The monomer–dimer gas on the Cairo pentagonal lattice with two types of bond

The infinite Cairo pentagonal lattice has sites A to F in each cell (r₁,r₂). With a bare letter meaning cell 0, the bonds of type 1 are the translates of A–B, A–C, A–E(0,−1), B–C(1,0), B–D, B–F(0,−1), C–E, D–E and E–F(−1,0); those of type 2 are the translates of D–F. Dimers cover bonds, no two sharing a site, with activity z on type 1 and 2z on type 2, where z = 1. Bound the pressure p = lim (ln Z)/N per site.

Bounds are rounded outwards (lower ones down, upper ones up). Gaps and percentages come from the printed numbers.

By Heilmann–Lieb the matching polynomial's roots are real, with squares x ≤ 4×3 = 12, as a path continues along bonds of total weight at most 3. So p is the mean of g(x) = ½ ln(1 + x), whose derivatives alternate in sign. By Godsil, ⟨xᵏ⟩ counts closed walks of length 2k on the tree of self-avoiding paths, each outward step weighted by its activity over z.

From A or C, the paths of 1, 2, … steps weigh 3, 8, 22, 54, 134, and the closed walks of 2, 4, … steps 3, 3² + 2×3 + 2 = 17, 3³ + 2×3×8 + 2×3² + 2² + 22 = 119, then 923 and 7591.
From B or E, the paths of 1, 2, … steps weigh 4, 10, 24, 66, 148, and the closed walks of 2, 4, … steps 4, 4² + 2×2 + 2×3 = 26, 4³ + 2×4×10 + 2×2² + 2×3² + 24 = 194, then 1556 and 13046.
From D or F, the paths of 1, 2, … steps weigh 4, 10, 26, 62, 152, and the closed walks of 2, 4, … steps 4, 4² + 2×3 + 2×2 = 26, 4³ + 2×4×10 + 2×3² + 2×2² + 26 = 196, then 1586 and 13374.
With four rings of 5 bonds per cell, of total weight 6, the mean first departs from that on the tree of all non-reversing paths at k = 5: 11347 − 10×6/6 = 11337.

For k = 0, 1, …, the moments mₖ = ⟨xᵏ⟩ begin 1, 11/3, 23, 509/3, 1355, 11337, 97779, 861489. The means of (12 − x)xᵏ begin 25/3, 21, 319/3, 681, 4923, 38265.

A Gauss, Radau or Lobatto rule replaces the spectrum by a few weighted nodes with the same moments up to order K, fixing none, one or both ends of x's range as nodes. The others are the roots of a polynomial that is orthogonal under the weight which vanishes at those ends. The rule integrates a Hermite interpolant of g, whose remainder has one sign, so rules with a node at 0 give lower bounds and the others upper bounds.
K = 1: Lobatto gives (25/36) g(0) + (11/36) g(12), so p ≥ 0.391.
   Gauss gives g(11/3), so p ≤ 0.771.
K = 2: Radau gives (86/207) g(0) + (121/207) g(69/11), so p ≥ 0.579.
   Radau gives (625/711) g(63/25) + (86/711) g(12) ≈ 0.5531 + 0.1551, so p ≤ 0.709.
K = 3: Lobatto gives 0.3488 g(0) + 0.5979 g(319/63) + (419/7866) g(12) ≈ 0 + 0.539 + 0.068, so p ≥ 0.607.
   Gauss, from the roots of 43x² − 384x + 419, gives 0.62504 g(1.2725) + 0.3750 g(7.658) ≈ 0.257 + 0.405, so p ≤ 0.662.
K = 4: Radau, from the roots of 419x² − 4797x + 10702, gives 0.25696 g(0) + 0.48065 g(3.036) + 0.26239 g(8.413) ≈ 0 + 0.335 + 0.294, so p ≥ 0.629.
   Radau, from the roots of 2003x² − 15489x + 13474, gives 0.5566 g(0.9990) + 0.4197 g(6.734) + 0.02370 g(12) ≈ 0.1928 + 0.4293 + 0.0304, so p ≤ 0.653.
K = 5: Lobatto, from the roots of 13474x² − 139365x + 268731, gives 0.2312 g(0) + 0.4520 g(2.564) + 0.3065 g(7.780) + 0.01026 g(12) ≈ 0 + 0.287 + 0.333 + 0.013, so p ≥ 0.633.
   Gauss, from the roots of 4125x³ − 57392x² + 196146x − 99061, gives 0.43087 g(0.6087) + 0.37165 g(4.461) + 0.19748 g(8.843) ≈ 0.1024 + 0.3155 + 0.2258, so p ≤ 0.644.
K = 6: Radau, from the roots of 99061x³ − 1630533x² + 7598637x − 8822511, gives 0.1877 g(0) + 0.3697 g(1.746) + 0.2880 g(5.595) + 0.1546 g(9.120) ≈ 0 + 0.1867 + 0.2716 + 0.1789, so p ≥ 0.6372.
   Radau, from the roots of 1118243x³ − 14352363x² + 43847271x − 18741789, gives 0.39423 g(0.50882) + 0.36594 g(3.9173) + 0.23539 g(8.4086) + 0.004439 g(12) ≈ 0.08108 + 0.29143 + 0.26383 + 0.00569, so p ≤ 0.6421.

Gaps are relative to the last row's midpoint, p ≈ 0.639, and some odd K are skipped.
K | p ≥ | p ≤ | gap/p
6 | 0.6372 | 0.6421 | 0.77%
7 | 0.6380 | 0.6403 | 0.36%
8 | 0.6388 | 0.6400 | 0.19%
10 | 0.63918 | 0.63944 | 0.041%
12 | 0.639266 | 0.639329 | 0.0099%
14 | 0.639286 | 0.639303 | 0.0027%
16 | 0.6392916 | 0.6392956 | 0.00063%
These rules and 16 exact moments took 0.3 s. The Mayer series begins 11/6 − 23/4 + 509/18 − 1355/8 ≈ −145.0, with growing terms. At K = 8, knowing only x ≤ 24 gives p ≤ 0.6401, and having no ceiling p ≤ 0.6403, which multiply the gap by 1.1 and 1.3.

The covered share of the sites is ρ = ⟨zx/(1 + zx)⟩. Its derivatives in x alternate too, and the rules without the top node are Padé approximants. These are the first few.
ρ ≤ 11z/(3 + 11z) ≤ 0.7858
ρ ≥ 121z/(33 + 207z) ≥ 0.5041
ρ ≤ (473z + 1257z²)/(129 + 1152z + 1257z²) ≤ 0.6817
ρ ≥ (4609z + 23856z²)/(1257 + 14391z + 32106z²) ≥ 0.5960
ρ ≤ (45375z + 346687z² + 297183z³)/(12375 + 172176z + 588438z² + 297183z³) ≤ 0.6441
K = 16 gives 0.627651 ≤ ρ ≤ 0.627692. The Bethe approximation, which ignores rings, gives p ≈ 0.63966, and that lies 0.057% of p above the upper bound.